Quantum bond vibrations in a C₁₈H₁₂ skeleton with two five-membered rings and two seven-membered rings

In a Su–Schrieffer–Heeger model without Coulomb terms, 18 π electrons in all, each of spin ½, move on 18 carbon atoms, bonded along 1–2–3–4–5–6–7–8–9–10–1, 3–9, 5–18–17–16–15–14–6, 7–13–12–11–8. The one-electron matrix h has −t on each of the 21 bonds, and each t is the coordinate of its own untruncated oscillator, with the potential (t − 1)²/κ and the quantum ω. In units of an unstrained bond's hopping, κ = 0.8 and ω = 0.05. Enclose the ground energy E, counted from the free oscillators' zero-point energy.

Bounds are rounded outwards (lower ones down, upper ones up), and both terms of a bond's energy are rounded so as to lower it. The tables' gaps come from the printed numbers.

At t = 1, det(x + h) = (x − 1)(x¹⁷ + x¹⁶ − 20x¹⁵ − 20x¹⁴ + 160x¹³ + 156x¹² − 660x¹¹ − 608x¹⁰ + 1509x⁹ + 1255x⁸ − 1913x⁷ − 1337x⁶ + 1265x⁵ + 657x⁴ − 375x³ − 117x² + 36x + 4). The occupied Hückel levels are −2.506, −2.079, −1.968, −1.494, −1.320, −1.000, −0.936, −0.581, −0.333, which before rounding give −24.435. A Lewis structure that doubles 1–10, 2–3, 4–5, 6–14, 7–13, 8–9, 11–12, 15–16, 17–18, at t = 1.8, gives E ≤ −9·2.8 = −25.2.

At any geometry the electrons' energy is at least −tr|X|, with X = h − μ, and tr|X| ≤ tr(A + XA⁻¹X)/2 for every matrix A > 0. That is quadratic in the t's, so H lies above a set of softened harmonic oscillators. For μ = 0 and a diagonal A, each atom adds −A/2. A bond gains −ct², with c the mean of 1/A on its two atoms, and its ground energy is −c/(1 − κc) + (ω/2)(√(1 − κc) − 1).
A = 2.3, as in McClelland's bound, gives E ≥ −18·1.15 − 21(0.6667 + 0.0049) = −34.8036. Better, take A = 2.2 on the twelve atoms with two bonds and 2.6 on the six atoms with three bonds:
eight bonds of type 2–2: c = 5/11, 1 − κc = 7/11, energy −0.7143 − 0.0051
eight bonds of type 2–3: c = 60/143, 1 − κc = 95/143, energy −0.6316 − 0.0047
five bonds of type 3–3: c = 5/13, 1 − κc = 9/13, energy −0.5556 − 0.0042
So E ≥ −(12·2.2 + 6·2.6)/2 − 8·0.7194 − 8·0.6363 − 5·0.5598 = −34.6446.

From above, relaxing the bonds to t = 1 + κp, with p the bond order, moves the levels to −3.59, −3.04, −2.92, −2.21, −1.98, −1.51, −1.40, −0.83, −0.59, at an elastic cost of 5.891. From the unrounded levels, that determinant gives E ≤ −30.275, and mixing in states with one phonon and one electron–hole pair gives E ≤ −30.316 (40 ms). The unrounded levels' HOMO–LUMO gap goes from 0.425 to 0.851. The tables give upper minus lower bound relative to the upper bound's gain over Hückel, here 5.881. The choice A = |X|, with μ at the Fermi level, makes the inequality exact at one geometry. At the relaxed one its diagonal is 1.97, 1.87, 2.24, 1.84, 2.25, 2.20, 2.18, 2.18, 2.19, 1.86, 1.87, 1.96, 1.88, 1.91, 1.98, 1.92, 1.99, 1.88. The first two rows are worked above, and each later bound is a separate certificate with a full matrix A.
A | E ≥ | gap
a number | −34.8036 | 76%
by number of bonds | −34.6446 | 74%
|X| with every t ≈ 1.46 | no bound: the oscillators are unstable | undefined
|X| at the relaxed geometry | −30.485 | 2.9%
optimized (0.1 s) | −30.478 | 2.8%

At the relaxed geometry the comparison potential touches the true one and is convex, so for classical nuclei that geometry is the global minimum (to 10⁻⁶ in energy). The optimized A leaves frequencies of 0.36 to 0.83 times ω. Against the determinant it loses 0.203, 2.5% of that in the potential's minimum and 97.5% in zero-point energy, while the phonon admixture gains 0.041. Uncertified:
bonds | Hückel p | relaxed t | mean t in the lower bound
1–2 | 0.71 | 1.63 | 1.61
1–10 | 0.59 | 1.40 | 1.42
2–3 | 0.52 | 1.36 | 1.37
3–4, 9–10 | 0.66 | 1.59 | 1.57
3–9 | 0.40 | 1.28 | 1.29
4–5 | 0.52 | 1.37 | 1.38
5–6 | 0.49 | 1.40 | 1.39
5–18 | 0.58 | 1.49 | 1.48
6–7 | 0.51 | 1.41 | 1.40
6–14 | 0.55 | 1.43 | 1.44
7–8 | 0.46 | 1.38 | 1.37
7–13 | 0.59 | 1.46 | 1.46
8–9 | 0.47 | 1.34 | 1.35
8–11 | 0.62 | 1.52 | 1.51
11–12 | 0.64 | 1.49 | 1.50
12–13 | 0.66 | 1.55 | 1.54
14–15 | 0.69 | 1.57 | 1.55
15–16 | 0.61 | 1.47 | 1.47
16–17 | 0.65 | 1.54 | 1.53
17–18 | 0.64 | 1.50 | 1.51

one change | range of relaxed t | E ≥, relaxed A | E ≥, optimized A | E ≤ | gap
ω = 0.03 | as above | −30.401 | −30.399 | −30.300 | 1.7%
ω = 0.3 | as above | −31.528 | −31.379 | −30.490 | 15%
ω = 0.5 | as above | −32.363 | −32.020 | −30.603 | 23%
ω = 1 | as above | −34.451 | −33.463 | −30.824 | 41%
κ = 0.1 | 1.04 to 1.07 | −25.193 | −25.192 | −25.167 | 3.4%
κ = 0.2 | 1.08 to 1.15 | −25.949 | −25.948 | −25.901 | 3.2%
κ = 0.3 | 1.11 to 1.22 | −26.704 | −26.703 | −26.634 | 3.1%
κ = 1.2 | 1.39 to 2.00 | unstable | −33.522 | −33.290 | 2.6%
κ = 1.5 | 1.46 to 2.29 | unstable | −35.859 | −35.543 | 2.8%